At which order in the interaction does each density-matrix bound fail? H₂PNH⁻, (6e, 6o)

The model geometry is Cs, with these bond lengths in Å: P–N 1.66; N–H1 1.02; P–H2, P–H3 1.48. Angles: H2–P–N 107°, H1–N–P 103°. Dihedral: H2–P–N–H1 134°. H is the Coulomb Hamiltonian of 6 electrons in the 6 active orbitals of a ¹A′ CASSCF/cc-pVDZ solution, with 10 inner orbitals (8 a′, 2 a″) kept full. The orbitals listed are the canonical Hartree–Fock orbitals of this H. This finite model is defined by its integrals in double precision, and its lower bounds say nothing about the continuum.

Orbitals (Cs labels; main atomic weights):
1 (a′): σ(N–H1); N 2p 33%, H1 1s 25%, P 3p 19%
2 (a′): σ(N–H, P–H); H2/H3 1s 36%, P 3p 24%, N 2p 21%
3 (a″): σ(P–H); H2/H3 1s 64%, P 3p 30%
4 (a′): σ*(P–H); H2/H3 1s 45%, P 3p 31%
5 (a″): σ*(P–H); P 3p 47%, H2/H3 1s 35%, non-valence 11%
6 (a′): σ*(N–H1); H1 1s 51%, N 2p 33%

The determinant Φ with occupations |222000⟩ lies at −396.8563 hartree. E is H's lowest singlet eigenvalue, in millihartree (mEh) from there, and −E will be called the correlation energy. Now let F be Φ's Fock operator and H(λ) = F + λ(H − F), with integrals again in double precision. E(λ) is its lowest singlet eigenvalue minus ⟨Φ|H(λ)|Φ⟩. How do the lower bounds on E(λ)/λ² depend on λ?

Energy bounds are rounded outwards (lower ones down, upper ones up). The gaps and percentages that follow come from the printed numbers, and are rounded up where marked ≤.

⟨H⟩ is linear in the one- and two-electron density matrices (the moments), so its minimum under conditions that every state obeys is a lower bound, here certified in interval arithmetic. The minimizing moments are called the optimum. With annihilators a, occupations n = a†a and their total N, ⟨B†B⟩ ≥ 0 for any linear combination B of monomials aa (D), a†a† (Q) or a†a (G). For aaa (T1) or a†aa (T2), the three-electron terms cancel in ⟨B†B + BB†⟩ ≥ 0. The moments are spin-invariant, and obey the sum rules ⟨X(N − 6)⟩ = ⟨XS_z⟩ = 0 for X = 1 or a†a.

The orbital energies are −449, −300, −220, 754, 759, 972 mEh. As λ → 0, E/λ² tends to the MP2 energy. In it, moving electrons i,j → a,b gives −c(x² + y² − xy)/Δ, with the repulsion integrals x = (i,a|j,b) and y = (i,b|j,a), the rise Δ in orbital energies, and c = 1, 2 or 4 orderings of the indices. The largest terms are:
2,3 → 4,5: (2,4|3,5) = 57 and (2,5|3,4) = 50, so −4×(57² + 50² − 57×50)/2033 = −5.7
1,2 → 6,6: (1,6|2,6) = 83, so −2×83²/2693 = −5.1
1,1 → 6,6: (1,6|1,6) = 114, so −114²/2842 = −4.6
3,3 → 5,5: (3,5|3,5) = 84, so −84²/1958 = −3.6
3,3 → 4,4: (3,4|3,4) = 73, so −73²/1948 = −2.7
1,3 → 4,5: (1,4|3,5) = −38 and (1,5|3,4) = −30, so −4×(38² + 30² − 38×30)/2182 = −2.2
2,2 → 6,6: (2,6|2,6) = 66, so −66²/2544 = −1.7
From unrounded integrals, all terms add up to −31.26 (uncertified).

Bounds on E/λ², from above by the numerically exact full-CI state Ψ, with each gap as a share of that correlation energy. Pauli caps each spin orbital at one electron, and – was not solved.
λ | weight of Φ | upper | D+Pauli | DQ | DG | DQG | DQG+T1 | DQG+T1+T2
1/32 | 0.99999 | −31.6070 | −34628 (109458%) | −76.4 (142%) | −32.286 (2.1%) | −32.097 (1.6%) | −31.6310 (0.076%) | –
1/16 | 0.99994 | −31.9638 | −17363 (54221%) | −76.5 (139%) | −32.654 (2.2%) | −32.460 (1.6%) | −31.9877 (0.075%) | –
1/8 | 0.9998 | −32.7018 | −8732 (26602%) | −76.7 (135%) | −33.417 (2.2%) | −33.211 (1.6%) | −32.7255 (0.072%) | −32.7019 (≤ 0.00031%)
1/4 | 0.9990 | −34.2825 | −4416 (12781%) | −77.2 (125%) | −35.055 (2.3%) | −34.821 (1.6%) | −34.3067 (0.071%) | −34.2827 (≤ 0.00059%)
1/2 | 0.9949 | −37.9366 | −2260 (5857%) | −78.2 (106%) | −38.854 (2.4%) | −38.544 (1.6%) | −37.9668 (0.080%) | −37.9369 (0.00079%)
1 | 0.968 | −48.0546 | −1189 (2374%) | −80.8 (68%) | −49.431 (2.9%) | −48.875 (1.7%) | −48.1269 (0.15%) | −48.0565 (0.0040%)
2 | 0.613 | −94.2493 | −797 (746%) | −407 (332%) | −97.93 (3.9%) | −96.42 (2.3%) | −94.595 (0.37%) | −94.3333 (0.089%)
−1/2 | 0.9975 | −26.5533 | −2503 (9326%) | −84.1 (217%) | −27.113 (2.1%) | −26.958 (1.5%) | −26.5843 (0.12%) | −26.5534 (≤ 0.00038%)
−1 | 0.993 | −23.0716 | −1397 (5955%) | −116.2 (404%) | −23.589 (2.2%) | −23.430 (1.6%) | −23.1141 (0.18%) | −23.0721 (0.0022%)
seconds at λ = 1 | – | – | 0.04 | 0.06 | 0.08 | 0.1 | 0.2 | 0.8

If a gap in E goes as λᵖ, then doubling λ multiplies the gap in E/λ² by 2ᵖ⁻².
conditions | λ | p
D+Pauli | 1/32 to 1/16 | 2 + log₂(17331.0362/34596.393) = 1.0
DQ | 1/32 to 1/16 | 2 + log₂(44.5362/44.793) = 2.0
DG | 1/32 to 1/16 | 2 + log₂(0.6902/0.679) = 2.0
DQG | 1/32 to 1/16 | 2 + log₂(0.4962/0.490) = 2.0
DQG+T1 | 1/32 to 1/16 | 2 + log₂(0.0239/0.0240) = 2.0
To judge by these couplings: D+Pauli fails already at first order; DQ, DG, DQG and DQG+T1 get the second-order (MP2) term wrong; DQG+T1+T2 is too tight to measure.

An eigenvalue is the least value of a condition's mean square over B with coefficients of norm 1. These are uncertified, like the moments below (– if above −10⁻⁵).
λ | 1/8 | 1/4 | 1/2 | 1 | 2 | −1/2 | −1
G at the DQ optimum | −0.0034 | −0.014 | −0.055 | −0.22 | −2.0 | −0.036 | −0.17
T1 at the DQG optimum | −0.00001 | −0.00005 | −0.00025 | −0.0017 | −0.034 | −0.00014 | −0.00044
T2 at the DQG optimum | −0.00002 | −0.00008 | −0.00041 | −0.0048 | −0.058 | −0.00020 | −0.00094

At λ = 1/4, the DQ optimum violates G, for example on orbitals 4, 5 [σ*(P–H)]. Take B₁ = a†₅↑a₄↓ and B₂ = a†₄↑a₅↓.
rounded mean of | Ψ | DQ
B₁†B₁ = n₄↓(1−n₅↑) = n₄↓ − n₄↓n₅↑ | 0.0002 | −0.0002
B₂†B₂ = (1−n₄↑)n₅↓ = n₅↓ − n₄↑n₅↓ | 0.0002 | −0.0002
B₁†B₂ = a†₄↓a₅↑a†₄↑a₅↓ = −a†₄↑a†₄↓a₅↓a₅↑ | −0.0002 | −0.0007
The last column's −0.0002 for B₁ is already impossible, and the cross term makes it worse. For B = B₁ + B₂, ⟨B†B⟩ = −0.0002 − 0.0002 − 2×0.0007 = −0.0018, against 0.0000 in Ψ.

At λ = 1/4, the DQG optimum violates T1, for example on orbitals 3 [σ(P–H)] and 4, 5 [σ*(P–H)]. Take B₁ = a₄↓a₄↑a₃↑ and B₂ = a₅↓a₅↑a₃↑ (braces are anticommutators).
rounded mean of | Ψ | DQG
{B₁†, B₁} = n₃↑n₄↑n₄↓ + (1−n₃↑)(1−n₄↑)(1−n₄↓) = 1 − n₃↑ − n₄↑ − n₄↓ + n₃↑n₄↑ + n₃↑n₄↓ + n₄↑n₄↓ | 0.000256 | 0.000292
{B₂†, B₂} = n₃↑n₅↑n₅↓ + (1−n₃↑)(1−n₅↑)(1−n₅↓) | 0.000147 | 0.000100
{B₁†, B₂} = [n₃↑ + (1−n₃↑)]a†₄↑a†₄↓a₅↓a₅↑ = a†₄↑a†₄↓a₅↓a₅↑ | 0.000186 | 0.000200
In the last column the cross term's size exceeds the Cauchy–Schwarz limit √(0.000292×0.000100) = 0.000171. For B = B₁ − 2B₂, ⟨B†B + BB†⟩ = 0.000292 + 4×0.000100 − 4×0.000200 = −0.000108, against 0.000100 in Ψ.

At λ = 1/4, the DQG optimum violates T2, for example on orbitals 4, 5 [σ*(P–H)] and 6 [σ*(N–H1)]. Take B₁ = a†₆↓a₅↑a₄↑ and B₂ = a†₆↓a₆↑a₅↑.
rounded mean of | Ψ | DQG
{B₁†, B₁} = n₄↑n₅↑(1−n₆↓) + (1−n₄↑)(1−n₅↑)n₆↓ = n₆↓ + n₄↑n₅↑ − n₄↑n₆↓ − n₅↑n₆↓ | 0.000316 | 0.000297
{B₂†, B₂} = n₅↑n₆↑(1−n₆↓) + (1−n₅↑)(1−n₆↑)n₆↓ | 0.000014 | −0.000003
{B₁†, B₂} = −[n₅↑(1−n₆↓) − (1−n₅↑)n₆↓]a†₄↑a₆↑ = −(n₅↑ − n₆↓)a†₄↑a₆↑ | −0.000048 | −0.000058
The last column's −0.000003 for B₂ is already impossible, and the cross term makes it worse. For B = B₁ + 4B₂, ⟨B†B + BB†⟩ = 0.000297 − 16×0.000003 − 8×0.000058 = −0.000215, against 0.000156 in Ψ.

At λ = 2, the DQ optimum violates G, for example on orbitals 1 [σ(N–H1)], 2 [σ(N–H, P–H)] and 6 [σ*(N–H1)]. Take B₁ = a†₁↑a₆↓ and B₂ = a†₂↑a₆↓.
rounded mean of | Ψ | DQ
B₁†B₁ = (1−n₁↑)n₆↓ = n₆↓ − n₁↑n₆↓ | 0.082 | 0.186
B₂†B₂ = (1−n₂↑)n₆↓ = n₆↓ − n₂↑n₆↓ | 0.061 | 0.069
B₁†B₂ = −n₆↓a†₂↑a₁↑ | 0.050 | 0.350
In the last column the cross term's size exceeds the Cauchy–Schwarz limit √(0.186×0.069) = 0.113. For B = B₁ − B₂, ⟨B†B⟩ = 0.186 + 0.069 − 2×0.350 = −0.445, against 0.043 in Ψ.

At λ = −1, the DG optimum violates Q, for example on orbitals 3 [σ(P–H)] and 4, 5 [σ*(P–H)]. Take B₁ = a†₄↑a†₄↓, B₂ = a†₅↑a†₅↓ and B₃ = a†₃↑a†₃↓.
rounded mean of | Ψ | DG
B₁†B₁ = (1−n₄↑)(1−n₄↓) = 1 − n₄↑ − n₄↓ + n₄↑n₄↓ | 0.9962 | 0.9968
B₂†B₂ = (1−n₅↑)(1−n₅↓) = 1 − n₅↑ − n₅↓ + n₅↑n₅↓ | 0.9967 | 0.9968
B₃†B₃ = (1−n₃↑)(1−n₃↓) = 1 − n₃↑ − n₃↓ + n₃↑n₃↓ | 0.0018 | 0.0017
B₁†B₂ = a₄↓a₄↑a†₅↑a†₅↓ = a†₅↑a†₅↓a₄↓a₄↑ | 0.0014 | 0.0014
B₁†B₃ = a₄↓a₄↑a†₃↑a†₃↓ = a†₃↑a†₃↓a₄↓a₄↑ | 0.0277 | 0.0257
B₂†B₃ = a₅↓a₅↑a†₃↑a†₃↓ = a†₃↑a†₃↓a₅↓a₅↑ | 0.0322 | 0.0380
For B = B₁ + B₂ − 26B₃, the last column gives ⟨B†B⟩ = 0.9968 + 0.9968 + 676×0.0017 + 2×0.0014 − 52×0.0257 − 52×0.0380 = −0.1668, against 0.0977 in Ψ.

The DQ gap is 24 times the DG gap with repulsion (λ = 1), and 180 times it with attraction (λ = −1).